Frustrating spins 1/2 on a 13-site fragment of the face-centred cubic lattice

All 13 sites have spin s = 1/2. H = Σ J Sᵢ·Sⱼ over 18 bonds:
J = 1 on 1–3, 1–4, 2–3, 2–4, 4–6, 4–9, 5–7, 5–10, 7–9, 8–10, 10–12, 10–13, 11–12, 11–13
J = x on 3–4, 5–8, 6–9, 10–11
As x rises from 0, bound the first point x* at which the ground state's total spin changes.

Bounds are rounded outwards (lower ones down, upper ones up), and the intercepts and slopes of the states' lines are rounded up. Percentages come from the printed bounds.

Write H = A + xB. For x ≤ 0, Lieb–Mattis applies to the sublattices {1,2,5,6,8,9,12,13} and {3,4,7,10,11}, of spins 8×1/2 = 4 and 5×1/2 = 5/2, so S = 3/2. Let E be the lowest energy with S = 3/2, and F that of the other 6 sectors. Certified diagonalization (0.1 s) gives, at x = 0:
S | multiplets | energy ≥ | slope ⟨B⟩ ≤
1/2 | 429 | −5.630 | 0.670
3/2 | 572 | −5.734 | 0.820
5/2 | 429 | −4.601 | 0.841
7/2 | 208 | −3.281 | 0.686
9/2 | 65 | −1.807 | 0.592
The 2 sectors left out have energy ≥ 0.834.

Split B into solvable pieces:
  S₃·S₄ ≥ −(1/2)×(1/2 + 1) = −0.75; likewise S₁₀·S₁₁
  S₅·S₈ ≥ −(1/2)×(1/2 + 1) = −0.75; likewise S₆·S₉
So B ≥ −2×0.75 − 2×0.75 = −3. By Weyl, F ≥ −5.63 − 3x while E's state at x = 0 gives E ≤ −5.733 + 0.82x, so x* ≥ 0.103/3.82 ≥ 0.0269.

E and F are concave, so they lie above their chords and below their states' lines ⟨A⟩ + x⟨B⟩. The spin holds while one of E's lines is under F's chords, and has changed once one of F's lines is under E's chords. A coarse scan first finds the spin changed at x = 0.5, so start there.
x = 0.5: E ≥ −5.348 with line −5.703 + 0.712x, and F ≥ −5.384 (S = 1/2) with line −5.274 − 0.216x.
  −5.703 + 0.712x minus F's chord is −0.073 at 0 and 0.037 at 0.5, so x* ≥ 0.5×0.073/0.11 ≥ 0.33.
  −5.274 − 0.216x minus E's chord is 0.46 at 0 and −0.034 at 0.5, so x* ≤ 0.5×0.46/0.494 ≤ 0.47.
x = 0.4: E ≥ −5.421 with line −5.715 + 0.74x, and F ≥ −5.402 (S = 1/2) with line −5.583 + 0.454x.
  [0, 0.4] is safe: at worst, at 0.4, −5.419 < −5.402.
  −5.703 + 0.712x minus F's chord is −0.0162 at 0.4 and 0.037 at 0.5, so x* ≥ 0.4 + 0.1×0.0162/0.0532 ≥ 0.430.
  −5.274 − 0.216x minus E's chord is 0.0606 at 0.4 and −0.034 at 0.5, so x* ≤ 0.4 + 0.1×0.0606/0.0946 ≤ 0.465.
x = 0.45: E ≥ −5.384 with line −5.71 + 0.726x, and F ≥ −5.381 (S = 1/2) with line −5.569 + 0.421x.
  [0.4, 0.45] is safe: at worst, at 0.45, −5.383 < −5.381.
  −5.71 + 0.726x minus F's chord is −0.0023 at 0.45 and 0.037 at 0.5, so x* ≥ 0.45 + 0.05×0.0023/0.0393 ≥ 0.452.
  −5.274 − 0.216x minus E's chord is 0.0128 at 0.45 and −0.034 at 0.5, so x* ≤ 0.45 + 0.05×0.0128/0.0468 ≤ 0.464.
x = 0.47: E ≥ −5.3693 with line −5.7077 + 0.7204x, and F ≥ −5.3771 (S = 1/2) with line −5.2838 − 0.1982x.
  −5.7077 + 0.7204x minus F's chord is −0.00252 at 0.45 and 0.007988 at 0.47, so x* ≥ 0.45 + 0.02×0.00252/0.010508 ≥ 0.4547.
  −5.2838 − 0.1982x minus E's chord is 0.01101 at 0.45 and −0.007654 at 0.47, so x* ≤ 0.45 + 0.02×0.01101/0.018664 ≤ 0.4618.
x = 0.46: E ≥ −5.3765 with line −5.709 + 0.7232x, and F ≥ −5.376 (S = 1/2) with line −5.5663 + 0.4139x.
  [0.45, 0.46] is safe: at worst, at 0.46, −5.3763 < −5.3760.
  −5.709 + 0.7232x minus F's chord is −0.000328 at 0.46 and 0.008004 at 0.47, so x* ≥ 0.46 + 0.01×0.000328/0.008332 ≥ 0.4603.
  −5.2838 − 0.1982x minus E's chord is 0.001528 at 0.46 and −0.007654 at 0.47, so x* ≤ 0.46 + 0.01×0.001528/0.009182 ≤ 0.4617.

So 0.4603 ≤ x* ≤ 0.4617. The width is 0.30% of the lower end, and Weyl's bound reached 5.8% of that end. To first order in x, S = 1/2 would cross at (−5.63 + 5.734)/(0.82 − 0.67) ≈ 0.693. Classical spins start to cant near 0.500. Further diagonalization finds a ground state with S = 1/2 at x = 0.463, 0.5, 1, 1.5 and 2; S = 3/2 at x = 3, 5 and 10.